Temple's inequality for a sech-type well in two-dimensional hyperbolic space

(a) A particle in two-dimensional hyperbolic space of curvature −1 has H = −∇² + V with V = −8 sech⁶r (ħ²/2m = 1), where r is the distance from a fixed point. E₀ is its lowest energy. Enclose E₀ from the mean and variance of H in simple states, with a proved bound on the next level.
(b) As in (a), with V = −12 sech⁶r.

Bounds are rounded outwards (lower ones down, upper ones up), and energy variances are rounded up. Gaps and percentages come from the rounded numbers as printed.

(a) The ground state has no node, so work among radial states. Here ∇²ψ = ψ″ + ψ′ coth r, with weight sinh r. Put y = sech²r ∈ (0, 1], so that y′ = −2y tanh r, tanh²r = 1 − y and V = −8y³.

Let E₁ be the bottom of the rest of the spectrum in this sector. The Pöschl–Teller potential V₀ = −35y/4 has levels eₙ = 1/4 − (2 − 2n)² for n < 1, and a continuum from 1/4. Since
  V − V₀ = 35y/4 − 8y³ = y(1 − y)(8 + 8y) + 3y/4 ≥ 0
min–max gives E₁ ≥ 1/4.

If E₁ ≥ ρ, then (H − E₀)(H − ρ) ≥ 0, so a state of mean energy η < ρ and variance σ² gives Temple's bounds η − σ²/(ρ − η) ≤ E₀ ≤ η. Take ρ = 1/4.

For ψ = φ = sech³r, (H + 6)ψ = (12y − 8y³)φ. Averaging over the normalized φ², ⟨yⁿ⁺¹⟩/⟨yⁿ⟩ = (2n + 5)/(2n + 7), so ⟨y⟩ = 5/7, ⟨y²⟩ = 5/9, ⟨y³⟩ = 5/11, ⟨y⁴⟩ = 5/13 and ⟨y⁶⟩ = 5/17. Then
  (ψ, (H + 6)ψ) = ⟨12y − 8y³⟩ = 60/7 − 40/11 = 380/77
  ‖(H + 6)ψ‖² = ⟨144y² − 192y⁴ + 64y⁶⟩ = 80 − 960/13 + 320/17 = 5520/221
so η = −6 + 380/77 = −82/77 and σ² = 5520/221 − (380/77)² < 0.623. Thus E₀ ≥ −82/77 − 0.623/(1/4 + 82/77) > −1.539.

For ψ = (1 + 2y)φ with φ = (sech r)^(3/2), (H + 1)ψ = (1/4 − 47y/4 + 63y²/2 − 8y³ − 16y⁴)φ. Averaging over the normalized φ², ⟨yⁿ⁺¹⟩/⟨yⁿ⟩ = (n + 1)/(n + 2), so ⟨y⟩ = 1/2, ⟨y²⟩ = 1/3, ⟨y³⟩ = 1/4, ⟨y⁴⟩ = 1/5, ⟨y⁵⟩ = 1/6, ⟨y⁶⟩ = 1/7, ⟨y⁷⟩ = 1/8 and ⟨y⁸⟩ = 1/9. Then
  ‖ψ‖² = ⟨1 + 4y + 4y²⟩ = 1 + 2 + 4/3 = 13/3
  (ψ, (H + 1)ψ) = ⟨1/4 − 45y/4 + 8y² + 55y³ − 32y⁴ − 32y⁵⟩ = 1/4 − 45/8 + 8/3 + 55/4 − 32/5 − 16/3 = −83/120
  ‖(H + 1)ψ‖² = ⟨1/16 − 47y/8 + 2461y²/16 − 2977y³/4 + 4689y⁴/4 − 128y⁵ − 944y⁶ + 256y⁷ + 256y⁸⟩ = 1/16 − 47/16 + 2461/48 − 2977/16 + 4689/20 − 64/3 − 944/7 + 32 + 256/9 = 1307/1260
so η = −1 + (−83/120)/(13/3) = −603/520 and σ² = (1307/1260)/(13/3) − (83/520)² < 0.214. Thus E₀ ≥ −603/520 − 0.214/(1/4 + 603/520) > −1.312.

So −1.312 ≤ E₀ ≤ −1.159, a gap of 11% of the binding energy (1.42 below the continuum at 1/4). Numerically (uncertified) E₀ ≈ −1.1694. On the same scale the lower bounds −1.539 and −1.312 miss it by 26% and 10%, and the upper bounds −1.064 and −1.159 by 7.4% and 0.73%. By Eckart's inequality the last state has a squared overlap of at least (ρ − η)/(ρ − E₀) ≥ (733/520)/(1/4 + 1.312) ≥ 0.902 with the true one.

(b) Put y = sech²r ∈ (0, 1], so that y′ = −2y tanh r, tanh²r = 1 − y and V = −12y³.

The Pöschl–Teller potential V₀ = −12y has levels eₙ = 1/4 − (5/2 − 2n)² for n < 5/4, and a continuum from 1/4. Since
  V − V₀ = 12y − 12y³ = y(1 − y)(12 + 12y) ≥ 0
min–max gives E₁ ≥ 0.

Take ρ = 0.

For ψ = φ = sech⁴r, (H + 12)ψ = (20y − 12y³)φ. Averaging over the normalized φ², ⟨yⁿ⁺¹⟩/⟨yⁿ⟩ = (2n + 7)/(2n + 9), so ⟨y⟩ = 7/9, ⟨y²⟩ = 7/11, ⟨y³⟩ = 7/13, ⟨y⁴⟩ = 7/15 and ⟨y⁶⟩ = 7/19. Then
  (ψ, (H + 12)ψ) = ⟨20y − 12y³⟩ = 140/9 − 84/13 = 1064/117
  ‖(H + 12)ψ‖² = ⟨400y² − 480y⁴ + 144y⁶⟩ = 2800/11 − 224 + 1008/19 = 17472/209
so η = −12 + 1064/117 = −340/117 and σ² = 17472/209 − (1064/117)² < 0.897. Thus E₀ ≥ −340/117 − 0.897/(340/117) > −3.215.

For ψ = (1 + 2y)φ with φ = (sech r)^(5/2), (H + 3)ψ = (−3/4 − 67y/4 + 99y²/2 − 12y³ − 24y⁴)φ. Averaging over the normalized φ², ⟨yⁿ⁺¹⟩/⟨yⁿ⟩ = (n + 2)/(n + 3), so ⟨y⟩ = 2/3, ⟨y²⟩ = 1/2, ⟨y³⟩ = 2/5, ⟨y⁴⟩ = 1/3, ⟨y⁵⟩ = 2/7, ⟨y⁶⟩ = 1/4, ⟨y⁷⟩ = 2/9 and ⟨y⁸⟩ = 1/5. Then
  ‖ψ‖² = ⟨1 + 4y + 4y²⟩ = 1 + 8/3 + 2 = 17/3
  (ψ, (H + 3)ψ) = ⟨−3/4 − 73y/4 + 16y² + 87y³ − 48y⁴ − 48y⁵⟩ = −3/4 − 73/6 + 8 + 174/5 − 16 − 96/7 = 71/420
  ‖(H + 3)ψ‖² = ⟨9/16 + 201y/8 + 3301y²/16 − 6561y³/4 + 11553y⁴/4 − 384y⁵ − 2232y⁶ + 576y⁷ + 576y⁸⟩ = 9/16 + 67/4 + 3301/32 − 6561/10 + 3851/4 − 768/7 − 558 + 128 + 576/5 = 2917/1120
so η = −3 + (71/420)/(17/3) = −7069/2380 and σ² = (2917/1120)/(17/3) − (71/2380)² < 0.459. Thus E₀ ≥ −7069/2380 − 0.459/(7069/2380) > −3.125.

So −3.125 ≤ E₀ ≤ −2.970, a gap of 4.8% of the binding energy (3.24 below the continuum at 1/4). Numerically (uncertified) E₀ ≈ −2.9926. On the same scale the lower bounds −3.215 and −3.125 miss it by 6.9% and 4.1%, and the upper bounds −2.905 and −2.970 by 2.7% and 0.70%. By Eckart's inequality the last state has a squared overlap of at least (ρ − η)/(ρ − E₀) ≥ (7069/2380)/(3.125) ≥ 0.95 with the true one.